Grand potential of free fermions on a three-dimensional net with coordination 2, 3, 4 and 5 at T = 1/4

The infinite net has sites A, B, C and D in each cell (r₁,r₂,r₃). The bonds are A–B, A–B(1,0,0), A–D, A–D(0,0,−1), B–C(0,−1,0), C–D, D–D(0,0,1) and their translates, where a bare letter means cell 0. Spinless fermions hop with the one-particle matrix h, whose elements are −1 on every bond, at zero chemical potential. With Boltzmann's constant 1, bound W = −T ln 2 − Ω, where Ω is the grand potential per site.

Bounds are rounded outwards (lower ones down, upper ones up), and the gaps between them come from the printed numbers.

Over h's eigenvalues ε, Ω = ⟨ε⟩/2 − T⟨ln 2cosh(ε/2T)⟩. So W is the mean of g(x) = (1/4) ln cosh(2√x) over the spectrum of x = h². As a sum of T ln(1 + x/ν²) over Matsubara frequencies ν, g has derivatives of alternating sign. The absolute entries of h map the site weights (3, 2, 2, 4) to (12, 8, 6, 16), at most 4 times as much, so x ≤ 16.

Summing the squares in a row of hᵏ gives the diagonal of h²ᵏ.
At A, h²: 4×1² = 4; h⁴: 4² + 12×1² = 28; h⁶: 2×8² + 2×6² + 5×2² + 22×1² = 242; h⁸: 28² + 2×15² + 2×13² + 2×12² + 4×9² + 2×7² + 4×3² + 12×2² + 46×1² = 2412.
At B, h²: 3×1² = 3; h⁴: 3² + 7×1² = 16; h⁶: 2×6² + 4² + 24×1² = 112; h⁸: 16² + 4×10² + 3×8² + 12×2² + 46×1² = 942.
At C, h²: 2×1² = 2; h⁴: 2² + 6×1² = 10; h⁶: 6² + 4² + 20×1² = 72; h⁸: 3×10² + 2×9² + 2×7² + 4² + 4×2² + 46×1² = 638.
At D, h²: 5×1² = 5; h⁴: 5² + 15×1² = 40; h⁶: 2×9² + 2×8² + 6² + 4² + 4×2² + 28×1² = 386; h⁸: 40² + 2×17² + 2×15² + 2×14² + 2×13² + 6×10² + 8² + 4² + 4×3² + 8×2² + 52×1² = 4158.

For k = 0, 1, …, the moments mₖ = ⟨xᵏ⟩ begin 1, 7/2, 47/2, 203, 4075/2, 45087/2, 265690, 3263008. The means of (16 − x)xᵏ begin 25/2, 65/2, 173, 2421/2, 20113/2, 95006.

A Gauss, Radau or Lobatto rule replaces the spectrum by a few weighted nodes with the same moments up to order K, fixing none, one or both ends of x's range as nodes. The others are the roots of a polynomial that is orthogonal under the weight which vanishes at those ends. The rule integrates a Hermite interpolant of g, whose remainder has one sign, so rules with a node at 0 give lower bounds and the others upper bounds.
K = 1: Lobatto gives (25/32) g(0) + (7/32) g(16), so W ≥ 0.399.
   Gauss gives g(7/2), so W ≤ 0.763.
K = 2: Radau gives (45/94) g(0) + (49/94) g(47/7), so W ≥ 0.585.
   Radau gives (125/134) g(13/5) + (9/134) g(16) ≈ 0.591 + 0.123, so W ≤ 0.714.
K = 3: Lobatto gives 0.3997 g(0) + 0.5718 g(346/65) + 0.02850 g(16) ≈ 0 + 0.5606 + 0.0521, so W ≥ 0.612.
   Gauss, from the roots of 15x² − 161x + 211, gives 0.74315 g(1.5281) + 0.256852 g(9.20521) ≈ 0.33187 + 0.34514, so W ≤ 0.678.
K = 4: Radau, from the roots of 633x² − 9443x + 26689, gives 0.3190 g(0) + 0.5557 g(3.788) + 0.125341 g(11.1295) ≈ 0 + 0.4445 + 0.1874, so W ≥ 0.631.
   Radau, from the roots of 4425x² − 38035x + 37649, gives 0.64689 g(1.141) + 0.33796 g(7.454) + 0.015152 g(16) ≈ 0.236 + 0.403 + 0.028, so W ≤ 0.667.
K = 5: Lobatto, from the roots of 37649x² − 469679x + 1097857, gives 0.28305 g(0) + 0.52339 g(3.1155) + 0.18487 g(9.360) + 0.0086885 g(16) ≈ 0 + 0.37133 + 0.25076 + 0.01587, so W ≥ 0.637.
   Gauss, from the roots of 4257x³ − 79422x² + 350326x − 223895, gives 0.53136 g(0.7670) + 0.39687 g(5.563) + 0.071774 g(12.33) ≈ 0.145 + 0.399 + 0.114, so W ≤ 0.658.
K = 6: Radau, from the roots of 63970x³ − 1383191x² + 8094501x − 11363393, gives 0.2246 g(0) + 0.43646 g(2.0598) + 0.28584 g(6.7099) + 0.053143 g(12.853) ≈ 0 + 0.2379 + 0.3207 + 0.0861, so W ≥ 0.644.
   Radau, from the roots of 4971922x³ − 83476687x² + 329363981x − 182509929, gives 0.4938 g(0.6603) + 0.4044 g(4.992) + 0.09745 g(11.14) + 0.004376 g(16) ≈ 0.120 + 0.382 + 0.146 + 0.008, so W ≤ 0.656.

Gaps are relative to the last row's midpoint, W ≈ 0.650, and some odd K are skipped.
K | W ≥ | W ≤ | gap/W
6 | 0.644 | 0.656 | 1.8%
7 | 0.6465 | 0.6529 | 0.98%
8 | 0.6481 | 0.6520 | 0.60%
10 | 0.6494 | 0.6508 | 0.22%
12 | 0.64981 | 0.65036 | 0.085%
14 | 0.64997 | 0.65019 | 0.034%
These rules and 14 exact moments took 0.5 s. The high-temperature series begins 7/4 − 47/6 + 3248/45 − 55420/63 ≈ −813.6, with growing terms. Over a range of T, K = 8 gives:
T | W ≥ | W ≤
1 | 0.356516 | 0.356517
1/2 | 0.52321 | 0.52340
1/4 | 0.6481 | 0.6520
1/8 | 0.718 | 0.733
1/16 | 0.754 | 0.776

The derivatives of ½√x tanh(√x/2T) and of √x alternate too. At K = 14, the first gives the energy −0.7947 ≤ ⟨H − μN⟩ ≤ −0.7933 per site, hence for the entropy s = (⟨H − μN⟩ − Ω)/T, 0.1142 ≤ s ≤ 0.1208. The second gives −0.8131 ≤ Ω ≤ −0.8031 at T = 0.